Diffusion coefficient of a generalized exclusion process with up to 3 particles a site

Each site of an infinite chain holds 0 to 3 particles. Strings of adjacent sites change at these rates:
10 ⇌ 01: 3 both ways
11 ⇌ 02: 1 forward, 2 back
12 ⇌ 03: 8 forward, 2 back
20 ⇌ 11: 2 forward, 1 back
21 ⇌ 12: 2 both ways
22 ⇌ 13: 8 forward, 1 back
30 ⇌ 21: 2 forward, 8 back
31 ⇌ 22: 1 forward, 8 back
32 ⇌ 23: 1 both ways
In equilibrium the sites are independent, and 0, 1, 2, 3 have probabilities 54/79, 18/79, 3/79, 4/79. Particles are conserved, so there is no gap: if nothing else is conserved, hydrodynamics predicts that a wave of small wave number k relaxes at the rate Dk². Bound the Green–Kubo coefficient D.

Bounds are rounded outwards (lower ones down, upper ones up). Percentages come from the printed bounds, and the one after “at least” is rounded down.

The density is 36/79, and the particle number's variance per site is χ = 3918/6241. By the Varadhan–Spohn formula, Dχ is the infimum of ΣPc(d + δG)². The sum is over the forward moves, of probability P, rate c and particle displacement d, and δG is the change in any weighted count G of local patterns. G = 0 gives Dχ ≤ (972/6241)(3) + (324/6241) + (54/6241)(8) + (162/6241)(2) + (54/6241)(2) + (9/6241)(8) + (216/6241)(2) + (72/6241) + (12/6241) = 4692/6241, so D ≤ 782/653.

Upper bounds. Let N count a pattern, with * for any site. Scaling one count optimally removes b²/A, where b = ΣPc·d·δG and A = ΣPc·δG². For G = N(12) − N(21), the flux Pc splits by (d, δG) as (1, −1): 0.134125, (1, 0): 0.558055, (1, 1): 0.0495218, (1, 2): 0.0101012. The distinct gains from a pattern of up to 2 sites that contains no 0, alone or less its mirror image:
G | b | A | D ≤
N(12) | −0.03220 | 0.1404 | 1.186
N(13) | 0.01840 | 0.06292 | 1.189
N(23) | −0.001314 | 0.01296 | 1.198
N(12) − N(21) | −0.06440 | 0.2241 | 1.169
N(13) − N(31) | 0.03680 | 0.1151 | 1.179
N(23) − N(32) | −0.002629 | 0.02907 | 1.198
Together, N(12) − N(21), N(13) − N(31) and N(23) − N(32) have A = [[0.2241,−0.01553,0.01752], [−0.01553,0.1151,−0.01134], [0.01752,−0.01134,0.02907]] and b = (−0.06440, 0.03680, −0.002629). The weights −A⁻¹b = (0.282, −0.301, −0.197) remove b·A⁻¹b, and give D ≤ 1.152.

Lower bounds. Take other reversible rates a, of either sign, on the same moves, such that forward minus backward rates in a window equal h(window less its last site) − h(window less its first). Then ΣPa·δG = 0 for every G, and Cauchy–Schwarz gives Dχ ≥ (ΣPad)²/Σ(Pa²/c).
With each rule padded to 2 sites, take a = 3 for 10→01, 1 for 11→02, 8 for 12→03, 2 for 20→11, 7 for 21→12, −8 for 22→13, 2 for 30→21, −1 for 31→22, and otherwise 0. Then h = 3[1] + 2[2] + 2[3], where brackets test a pattern. So Dχ ≥ (4662/6241)²/(5895/6241), and D ≥ 0.9410.

Optimizing over all patterns, or all such rates, within a window:
sites | independent choices of a | D ≥ | D ≤ | seconds
2 | 3 | 0.9437 | 1.152 | <0.01
3 | 3 | 0.9437 | 1.148 | 0.06
4 | 24 | 1.128 | 1.147 | 1
5 | 78 | 1.132 | – | 1

So 1.132 ≤ D ≤ 1.147, a width of 1.3% of the upper bound. The uncorrelated estimate G = 0 is too high by at least 4.4%. With the same rates at other densities (a on 4 sites, G on 3):
density | bound from G = 0 | D ≥ | D ≤
1524/40855 | 2.807 | 2.804 | 2.805
192/1633 | 2.285 | 2.268 | 2.271
16/9 | 0.6230 | 0.5144 | 0.5513
348/125 | 0.5930 | 0.5423 | 0.5463